Casimir inequalities for a spin-(1, ½, 1, ½) Heisenberg strip with four sites and one heptagon per cell

Each cell n ∈ ℤ has spins aₙ, bₙ, cₙ and dₙ of lengths 1, ½, 1 and ½ (ħ = 1), and

H = Σₙ [aₙ·bₙ + bₙ·cₙ + aₙ·dₙ + dₙ·cₙ₊₁ + cₙ·aₙ₊₁].

Bound the ground-state energy per cell, e, in exact rationals by adding angular momenta.

Bounds and percentage ranges are rounded outwards (lower ends down, upper ends up), but a fraction's decimal after ≈ is rounded to the nearest. The gap and percentages come from the printed bounds.

Averaged over n, let x = ⟨aₙ·bₙ + bₙ·cₙ⟩/2, y = ⟨aₙ·dₙ + dₙ·cₙ₊₁⟩/2 and z = ⟨cₙ·aₙ₊₁⟩, so that e = 2x + 2y + z. A block here is two groups of spins, with one coupling inside each and one between them. The pairs in a group of total length A add up to [A(A + 1) − Σs(s + 1)]/2, and groups of lengths A ≥ B have a scalar product in [−B(A + 1), AB]. A block's lowest level, averaged over its images under the lattice's symmetries, is a linear inequality on the means, and a linear program combines these.

Single bonds give x ≥ −1, y ≥ −1 and z ≥ −2, so e ≥ −2 − 2 − 2 = −6.

Blocks of three spins:
- b₁·(a₁ + c₁) ≥ −½×(2 + 1), so x ≥ −3/4 (the last optimum had −1).
- d₁·(a₁ + c₂) ≥ −½×(2 + 1), so y ≥ −3/4 (was −1).
- a₂·(c₁ + d₂) ≥ −1×(3/2 + 1), so y + z ≥ −5/2 (was −3).
Then e = 2x + y + (y + z) ≥ −3/2 − 3/4 − 5/2 = −19/4 = −4.75. An optimal point is x = −3/4, y = −3/4, z = −7/4.

Blocks of four spins:
- a₂·(c₁ + b₂ + d₂) ≥ −1×(2 + 1), so x + y + z ≥ −3 (was −13/4).
Then e = x + (x + y + z) + y ≥ −3/4 − 3 − 3/4 = −9/2 = −4.5. An optimal point is x = −3/4, y = −3/4, z = −3/2. Such blocks of five or six gain nothing in x, y and z alone.

Bring in the uncoupled p = ⟨bₙ·dₙ + dₙ·bₙ₊₁⟩/2, q = ⟨bₙ·aₙ₊₁ + cₙ·bₙ₊₁⟩/2, r = ⟨bₙ·bₙ₊₁⟩ and t = ⟨cₙ·dₙ₊₁ + dₙ·aₙ₊₂⟩/2, which must cancel in the end:
- With c₁ + b₂ + d₂ of length 0, 1 or 2, 2 a₂·(c₁ + b₂ + d₂) + c₁·b₂ + c₁·d₂ + b₂·d₂ is at least 0 − 7/4 = −7/4, −4 − 3/4 = −19/4 or −6 + 5/4 = −19/4, so 2x + 2y + 2z + p + q + t ≥ −19/4.
- With b₁ + c₁ of length ½ or 3/2, −3 b₂·(b₁ + c₁) + b₁·c₁ is at least −3/4 − 1 = −7/4 or −9/4 + 1/2 = −7/4, so x − 3q − 3r ≥ −7/4.
- With b₂ + d₂ of length 0 or 1, −c₁·(b₂ + d₂) + b₂·d₂ is at least 0 − 3/4 = −3/4 or −1 + 1/4 = −3/4, so p − q − t ≥ −3/4.
- With b₁ + b₂ of length 0 or 1, −2 d₁·(b₁ + b₂) + b₁·b₂ is at least 0 − 3/4 = −3/4 or −1 + 1/4 = −3/4, so −4p + r ≥ −3/4.
- c₁·d₂ ≤ ½×1, so t ≤ 1/2.
Then e = (14/15)x + (1/2)(2x + 2y + 2z + p + q + t) + (1/15)(x − 3q − 3r) + y + (3/10)(p − q − t) + (1/5)(−4p + r) − (1/5)t ≥ −7/10 − 19/8 − 7/60 − 3/4 − 9/40 − 3/20 − 1/10 = −53/12 ≈ −4.4167. An optimal point is x = −3/4, y = −3/4, z = −17/12, p = 1/6, q = 5/12, r = −1/12, t = 1/2.

All two-group blocks of up to six among seven consecutive spins (ordered a₁, b₁, c₁, d₁, a₂, …), with 15 unknowns, give e ≥ −4.3477 from 12 inequalities, a separate certificate that is not printed. The uncoupled p, q, r and t were picked with hindsight, by trying subsets of the means in this program's certificate.

From above, take products of blocks in which two groups at full length are coupled to their least total spin. The projection theorem gives the moments, and a bond between blocks has their product. Periods of 1 and 2 cells were searched.
- Single spins, repeated every two cells: point a₁, c₁, b₂, d₂ up and b₁, d₁, a₂, c₂ down. Then x = −1/2, y = (−2×1/2 + 2×1/2)/4 = 0 and z = −1, so e ≤ −2.
- Pairs, repeated every two cells: couple a₁ with d₁ to total spin ½, pointing up, so that ⟨a₁·d₁⟩ = −1, ⟨aᶻ₁⟩ = 2/3 and ⟨dᶻ₁⟩ = −1/6; likewise c₁ with b₁, pointing up; likewise a₂ with d₂, pointing down; likewise c₂ with b₂, pointing down. Then x = (−2×1/9 − 2×1)/4 = −5/9, y = (−2×1 + 2×1/9)/4 = −4/9 and z = −4/9, so e ≤ −22/9 ≈ −2.4444.
- Up to five spins, repeated every cell: couple b₁ + a₂ (spin 3/2) with c₁ + d₂ (spin 3/2) to a singlet, so that, for example, ⟨b₁·d₂⟩ = −5/12, ⟨c₁·a₂⟩ = −5/3 and ⟨b₁·c₁⟩ = −5/6. Then x = (0 − 5/6)/2 = −5/12, y = (−5/6 + 0)/2 = −5/12 and z = −5/3, so e ≤ −10/3 ≈ −3.3333.

Numerically, locally translation-invariant density matrices on 9 spins certify e ≥ −4.078 (0.9 s for the best cluster tried), and a matrix-product state of bond dimension 32 certifies e ≤ −3.876 (3 s). The gap between the rational bounds −4.3477 (from all two-group blocks) and −10/3 is 1.01, about 26% of |e| ≈ 3.876. By the numerical bounds, the rational lower bound's own error is 26 to 47% of that gap.

The matrix-product state has x = −0.5963, y = −0.6340, z = −1.4163, p = 0.1359, q = 0.3201, r = −0.0562 and t = 0.3772 (uncertified). Its excess over −53/12, which includes its own error, is the sum of each inequality's slack times its multiplier:

inequality | slack | multiplier | product
x ≥ −3/4 | 0.1537 | 14/15 | 0.1435
2x + 2y + 2z + p + q + t ≥ −19/4 | 0.2900 | 1/2 | 0.1450
x − 3q − 3r ≥ −7/4 | 0.3620 | 1/15 | 0.0241
y ≥ −3/4 | 0.1160 | 1 | 0.1160
p − q − t ≥ −3/4 | 0.1886 | 3/10 | 0.0566
−4p + r ≥ −3/4 | 0.1502 | 1/5 | 0.0300
t ≤ 1/2 | 0.1228 | 1/5 | 0.0246

These products, from the rounded means, add up to 0.5398.

With coupling J on the z bonds, e = 2x + 2y + Jz. Leaving out the uncoupled pairs, the inequalities above give:

J | optimal x, y, z | e ≥
0 to 2 | −3/4, −3/4, −3/2 | −3 − (3/2)J
2 to 4 | −1/2, −1/2, −2 | −2 − 2J